The dipole moment μ_z of bismuthine from density matrices under an energy cap

Bismuthine, BiH₃, has three equal bonds from Bi, spaced evenly about the z axis at the polar angle ∠HBiz, one of them in the yz plane. It has Bi–H = 1.81 Å and ∠HBiz = 55°. Ĥ is the Coulomb Hamiltonian of 8 electrons (18 more are frozen) in 8 orbitals: 4a₁² 4e⁴ 5a₁² of Hartree–Fock (RHF) in def2-TZVP (whose core potential replaces a further 60 electrons, not counted in the labels), and the span of their 4 most occupied MP2 natural virtuals. Its rounded integrals define a finite-basis problem, not the continuum one. Energies are in mEh, with totals counted from E(RHF) = −215.263 Eh. The Fock levels are 4a₁ −776, 4e −435, 5a₁ −367, 5e 230, 6a₁ 355 and 7a₁ 456. Percentages are uncertified weights of vectors in excitations i → a of the RHF determinant (only the largest are listed).

ψ is the lowest of 924 ¹A′ states (in Cs), and A is the dipole moment μ_z, Σqz over all charges q, about the centre of nuclear charge (in D). Operators are projected on these states. Enclose ⟨A⟩ in ψ by semidefinite programs over the 616 elements of the one- and two-electron density matrices, given the electron number N, the spin S and an upper bound U on the energy. Bounds are rounded outwards. Widths are taken from the printed bounds; other table entries, intermediate steps and diagnostics use unrounded values.

The one-electron matrix of A has the rounded eigenvalues −6.18, −4.71 (×2), −3.99, −1.22, 0.96 (×2), 4.69, and the frozen electrons add 13.26. Filling the unrounded ones from either end with 4 pairs gives A₋ = −26 ≤ A ≤ A₊ = 24.1. Shell by shell, RHF gives 13.263 (frozen electrons) − 2×1.338 (4a₁) − 4×3.056 (4e) + 2×0.162 (5a₁) ≈ −1.31. Every state has ⟨O†O⟩ ≥ 0 for O ~ aa (D), a†a† (Q) and a†a (G), and ⟨O†O + OO†⟩ ≥ 0 for aaa (T1). For O ~ a†a that keep its spin and spatial symmetry, the eigenstate ψ also obeys 16 Brillouin equations ⟨[Ĥ, O]⟩ = 0 (B) and, being the lowest, stability, ⟨[O†, [Ĥ, O]]⟩ ≥ 0 (St). So ⟨A⟩ lies between the extremes of A over all density matrices that pass these tests and have ⟨Ĥ⟩ ≤ U; no gap is needed. With U = −61.22, from full CI, verified dual solutions give these intervals, whose widths are in units of 0.129, the distance from RHF's −1.312 to the uncertified true −1.183:
conditions | largest block | seconds | energy ≥ | ⟨A⟩ | width
D and occupations ≤ 2 | 24 | 0.91 | −1636 | [−21.6, 16.3] | 290
DQ | 24 | 0.95 | −179 | [−6.9, 4.1] | 85
DQG | 40 | 1.9 | −73 | [−3.1, 0.6] | 29
DQG + B | 40 | 1.8 | −73 | [−1.54, −0.86] | 5.3
DQG + T1 | 94 | 9.4 | −64.7 | [−2.3, −0.1] | 17
DQG + T1 + B | 94 | 8.3 | −64.7 | [−1.37, −1.02] | 2.7

B removes 82% of the DQG width. It cannot raise the energy bound, since the relaxed set is closed under orbital rotations. T1 takes the distance from that bound to U from 11.78 to 3.48, for which a square-root law predicts a width of 3.7×√(3.48/11.78) ≈ 2.0; it is 2.2. Keeping occupations between 0 and 2, DQG + B gives [−1.60, −0.80] without D, [−1.71, −0.75] without Q and [−3.2, 0.9] without G.

On states of this N and S, with the squares O†O sorted by O's spin, the DQG certificates read, with rounded multipliers, A + 3.1 ⪰ 0.0814(U − Ĥ) + squares, whose mean in ψ includes 56% from singlet G, 19% from triplet G and 14% from singlet Q; and 0.6 − A ⪰ 0.0813(U − Ĥ) + squares, whose mean in ψ includes 56% from singlet G, 15% from triplet G and 15% from singlet Q. DQG's extreme one-electron density matrices (uncertified) differ most in:
element | of A | at the minimum | in ψ | at the maximum
5a₁–7a₁ | 3.16 | −0.105 | −0.015 | 0.068
5a₁–6a₁ | 2.42 | −0.091 | −0.021 | 0.062
4e–5e | 2.58 | −0.057 | 0.023 | 0.096
4a₁–6a₁ | 0.38 | −0.042 | −0.022 | −0.010
The minimum has |⟨[Ĥ, O]⟩| = 150 for the rotation of 5a₁ into 7a₁, and a violated doublet T1 condition, led by a(4e) a(4e) a(5e). The maximum has |⟨[Ĥ, O]⟩| = 150 for the rotation of 5a₁ into 7a₁, and a violated doublet T1 condition, led by a(4e) a(4e) a(5e).

Looser caps give these intervals, beside the extremes over genuine states under the same cap:
cap U | all ¹A′ states (uncertified) | DQG | DQG + B | DQG + B + St
none | – | [−26.0, 24.1] | [−16.4, 15.7] | [−8.9, 7.0]
0 (RHF) | [−5.5, 3.1] | [−5.9, 3.4] | [−2.1, −0.2] | [−2.1, −0.2]
−58.4 (CISD) | [−2.1, −0.3] | [−3.3, 0.8] | [−1.58, −0.82] | [−1.58, −0.82]
−61.22 (full CI) | [−1.226, −1.141] | [−3.1, 0.6] | [−1.54, −0.86] | [−1.54, −0.86]

Under the RHF and CISD caps, DQG + B gives a narrower interval than perfect knowledge of which density matrices belong to states would. With no cap, B and St leave 32% of DQG's interval, and B alone 64%. Every interval contains the RHF value, −1.312, so the direction of the correlation shift is not decided. ⟨A⟩ is negative, as DQG + B is the first to prove.